Density-matrix bounds for BBr₂ as its B–Br bonds stretch, (7e, 7o)

The model geometry is C2v, with these bond lengths in Å: each B–Br 1.88. Angle: Br1–B–Br2 126°. From there B–Br1 and B–Br2 are set to r = 1.6, 1.88, 2.3, 2.7, 3.2, 3.8 and 4.7 Å, the pieces moving rigidly. At each point H is the Coulomb Hamiltonian of 7 electrons in the 7 natural orbitals of a ²A₁ CASSCF/cc-pVDZ solution, with 34 inner orbitals (13 a₁, 5 a₂, 4 b₁, 12 b₂) kept full. This finite model is defined by its integrals in double precision, and its lower bounds say nothing about the continuum.

Orbitals at 1.88 Å (C2v labels; main atomic weights):
1 (b₁): π(B–Br); Br 4p 83%, B 2p 17%
2 (b₂): σ(B–Br); Br 4p 70%, B 2p 28%
3 (a₁): σ(B–Br); Br 4p 62%, B 2s 31%
4 (a₁): on B; B 2p 57%, B 2s 32%
5 (a₁): σ*(B–Br); Br 4p 33%, B 2s 27%, B 2p 24%, non-valence 11%
6 (b₁): π*(B–Br); B 2p 76%, Br 4p 17%
7 (b₂): σ*(B–Br); B 2p 46%, Br 4p 27%, non-valence 20%

E(r) is H's lowest doublet eigenvalue, in millihartree (mEh) from −5169.464 hartree. The correlation energy will mean its depth below Φ, the high-spin determinant of these orbitals with most weight in that state. How do the lower bounds hold up along this path, and what do they prove about its shape?

Energy bounds are rounded outwards (lower ones down, upper ones up). The gaps and percentages that follow come from the printed numbers.

⟨H⟩ is linear in the one- and two-electron density matrices (the moments), so its minimum under conditions that every state obeys is a lower bound, here certified in interval arithmetic. The minimizing moments are called the optimum. With annihilators a, occupations n = a†a and their total N, ⟨B†B⟩ ≥ 0 for any linear combination B of monomials aa (D), a†a† (Q) or a†a (G). For aaa (T1) or a†aa (T2), the three-electron terms cancel in ⟨B†B + BB†⟩ ≥ 0. With S_z = S = 1/2, the sum rules are ⟨X(N↑ − 4)⟩ = ⟨X(N↓ − 3)⟩ = ⟨XS₊⟩ = 0 for X = 1 or a†a.

Full CI gives the trial state Ψ (²A₁), which is numerically exact, so the gaps below are the lower bounds' own slack.
r | natural occupations | weight of Φ | correlation energy | E ≤
1.6 Å | 1.99 1.98 1.98 1.00 0.02 0.01 0.01 | 0.98 | 35.9 | 83.362
1.88 Å | 1.98 1.98 1.97 1.00 0.02 0.02 0.02 | 0.97 | 42.5 | −42.253
2.3 Å | 1.98 1.95 1.94 1.00 0.06 0.04 0.03 | 0.92 | 61.0 | 15.080
2.7 Å | 1.99 1.89 1.87 1.00 0.10 0.09 0.05 | 0.84 | 86.5 | 87.968
3.2 Å | 2.00 1.89 1.73 1.00 0.24 0.08 0.06 | 0.75 | 108 | 136.138
3.8 Å | 2.00 1.89 1.46 1.00 0.53 0.07 0.05 | 0.59 | 155 | 162.546
4.7 Å | 2.00 1.89 1.14 1.00 0.86 0.05 0.05 | 0.42 | 225 | 172.022
At 3.8 Å and 4.7 Å, Φ is a poor reference. It may lie well above the Hartree–Fock determinant, which would make the relative gaps there look smaller.

Lower bounds, with each gap as a share of the correlation energy:
r | DQ | DQG | DQG+T1 | DQG+T1+T2
1.6 Å | −54.1 (383%) | 80.01 (9.3%) | 82.623 (2.1%) | 83.295 (0.19%)
1.88 Å | −200.4 (372%) | −46.83 (11%) | −43.473 (2.9%) | −42.384 (0.31%)
2.3 Å | −209 (367%) | 7.05 (13%) | 12.03 (5.0%) | 14.709 (0.61%)
2.7 Å | −302 (451%) | 75.32 (15%) | 81.65 (7.3%) | 87.326 (0.74%)
3.2 Å | −380 (478%) | 122.18 (13%) | 128.05 (7.5%) | 135.691 (0.41%)
3.8 Å | −437 (387%) | 150.37 (7.9%) | 155.13 (4.8%) | 162.306 (0.15%)
4.7 Å | −492 (295%) | 162.34 (4.3%) | 166.10 (2.6%) | 171.800 (0.099%)
mean seconds | 0.09 | 0.2 | 0.3 | 2.4

Next is the DQG optimum, uncertified. An eigenvalue is the least value of a condition's mean square over B with coefficients of norm 1 (– if above −10⁻⁵). At 3.2 Å, 3.8 Å and 4.7 Å another doublet is so close that the optimum may resemble a mixture of states.
r | DQG gap | largest difference from Ψ's occupations | T1 eigenvalue | T2 eigenvalue | gap closed by T1
1.6 Å | 3.352 | 0.0033 | −0.0031 | −0.0047 | 78%
1.88 Å | 4.577 | 0.0067 | −0.0045 | −0.0068 | 73%
2.3 Å | 8.03 | 0.022 | −0.011 | −0.017 | 62%
2.7 Å | 12.648 | 0.038 | −0.022 | −0.043 | 50%
3.2 Å | 13.958 | 0.060 | −0.031 | −0.058 | 42%
3.8 Å | 12.176 | 0.11 | −0.033 | −0.061 | 39%
4.7 Å | 9.682 | 0.11 | −0.033 | −0.068 | 39%

At 1.88 Å, Ψ has the leading weights |2221000⟩ 0.967, |2111101⟩ 0.0065, |1211110⟩ 0.0044 (digits are occupations of that point's natural orbitals, in order). The DQG optimum violates T1, for example on orbitals 1 [π(B–Br)], 3 [σ(B–Br)] and 6 [π*(B–Br)]. For B = a₆↓a₃↑a₁↓ (braces are anticommutators), {B†, B} = n₁↓n₃↑n₆↓ + (1−n₁↓)(1−n₃↑)(1−n₆↓) = 1 − n₁↓ − n₃↑ − n₆↓ + n₁↓n₃↑ + n₁↓n₆↓ + n₃↑n₆↓ has the mean 0.0013 in Ψ, but −0.0019 in that optimum. Alone, this inequality gives E ≥ −46.78, closing 1.1% of the gap.

That optimum also violates T2, for example on orbitals 1 [π(B–Br)], 4 [on B] and 6 [π*(B–Br)]. Take B₁ = a†₄↑a₆↓a₄↓ and B₂ = a†₆↑a₆↓a₁↓.
rounded mean of | Ψ | DQG
{B₁†, B₁} = (1−n₄↑)n₄↓n₆↓ + n₄↑(1−n₄↓)(1−n₆↓) = n₄↑ − n₄↑n₄↓ − n₄↑n₆↓ + n₄↓n₆↓ | 0.9865 | 0.9846
{B₂†, B₂} = n₁↓(1−n₆↑)n₆↓ + (1−n₁↓)n₆↑(1−n₆↓) | 0.0012 | 0.0003
{B₁†, B₂} = −[n₆↓ + (1−n₆↓)]a†₄↓a†₆↑a₄↑a₁↓ = −a†₄↓a†₆↑a₄↑a₁↓ | 0.0297 | 0.0464
In the last column the cross term's size exceeds the Cauchy–Schwarz limit √(0.9846×0.0003) = 0.0172. For B = B₁ − 14B₂, ⟨B†B + BB†⟩ = 0.9846 + 196×0.0003 − 28×0.0464 = −0.2558, against 0.3901 in Ψ. Alone, this 2×2 block gives E ≥ −46.79, closing 0.9% of the gap.

At 3.2 Å, where the DQG gap is largest in mEh, Ψ has the leading weights |2221000⟩ 0.749, |2211100⟩ 0.109, |2201200⟩ 0.047. The DQG optimum violates T2, for example on orbitals 2 [B 2s] and 4 [mixed]. For B = a†₂↑a₄↓a₂↓, {B†, B} = (1−n₂↑)n₂↓n₄↓ + n₂↑(1−n₂↓)(1−n₄↓) = n₂↑ − n₂↑n₂↓ − n₂↑n₄↓ + n₂↓n₄↓ has the mean 0.004 in Ψ, but −0.014 in that optimum. Alone, this inequality gives E ≥ 122.33, closing 1.1% of the gap.

That optimum also violates T1, for example on orbitals 3 [σ(B–Br)] and 4 [mixed]. For B = a₄↓a₄↑a₃↓, {B†, B} = n₃↓n₄↑n₄↓ + (1−n₃↓)(1−n₄↑)(1−n₄↓) = 1 − n₃↓ − n₄↑ − n₄↓ + n₃↓n₄↑ + n₃↓n₄↓ + n₄↑n₄↓ has the mean 0.014 in Ψ, but −0.008 in that optimum. Alone, this inequality gives E ≥ 122.22, closing 0.3% of the gap.

At 4.7 Å, Ψ has the leading weights |2221000⟩ 0.425, |2201200⟩ 0.288, |2211100⟩ 0.233. The DQG optimum violates T2, for example on orbitals 2 [B 2s], 3 [σ(B–Br)] and 5 [σ*(B–Br)]. Take B₁ = a†₂↑a₃↑a₂↓ and B₂ = a†₂↑a₅↑a₂↓.
rounded mean of | Ψ | DQG
{B₁†, B₁} = (1−n₂↑)n₂↓n₃↑ + n₂↑(1−n₂↓)(1−n₃↑) = n₂↑ − n₂↑n₂↓ − n₂↑n₃↑ + n₂↓n₃↑ | 0.000 | 0.001
{B₂†, B₂} = (1−n₂↑)n₂↓n₅↑ + n₂↑(1−n₂↓)(1−n₅↑) | 0.000 | −0.004
{B₁†, B₂} = [(1−n₂↑)n₂↓ − n₂↑(1−n₂↓)]a†₃↑a₅↑ = −(n₂↑ − n₂↓)a†₃↑a₅↑ | 0.000 | 0.021
The last column's −0.004 for B₂ is already impossible, and the cross term makes it worse. For B = B₁ − B₂, ⟨B†B + BB†⟩ = 0.001 − 0.004 − 2×0.021 = −0.045, against 0.000 in Ψ. Alone, this 2×2 block, the better of two tried, gives E ≥ 162.49, closing 1.5% of the gap.

One point's lower bound and another's upper bound enclose E(4.7 Å) − E(1.88 Å), which the trial energies put at 214.275.
conditions | at least | at most | width over that
DQG | 162.34 − (−42.253) = 204.593 | 172.022 − (−46.83) = 218.852 | 6.7%
DQG+T1 | 166.10 − (−42.253) = 208.353 | 172.022 − (−43.473) = 215.495 | 3.3%
DQG+T1+T2 | 171.800 − (−42.253) = 214.053 | 172.022 − (−42.384) = 214.406 | 0.16%
DQG proves that 1.88 Å is the lowest of these points in this orbital space, whereas DQ cannot rule out 1.6 Å, 2.3 Å, 2.7 Å, 3.2 Å, 3.8 Å or 4.7 Å.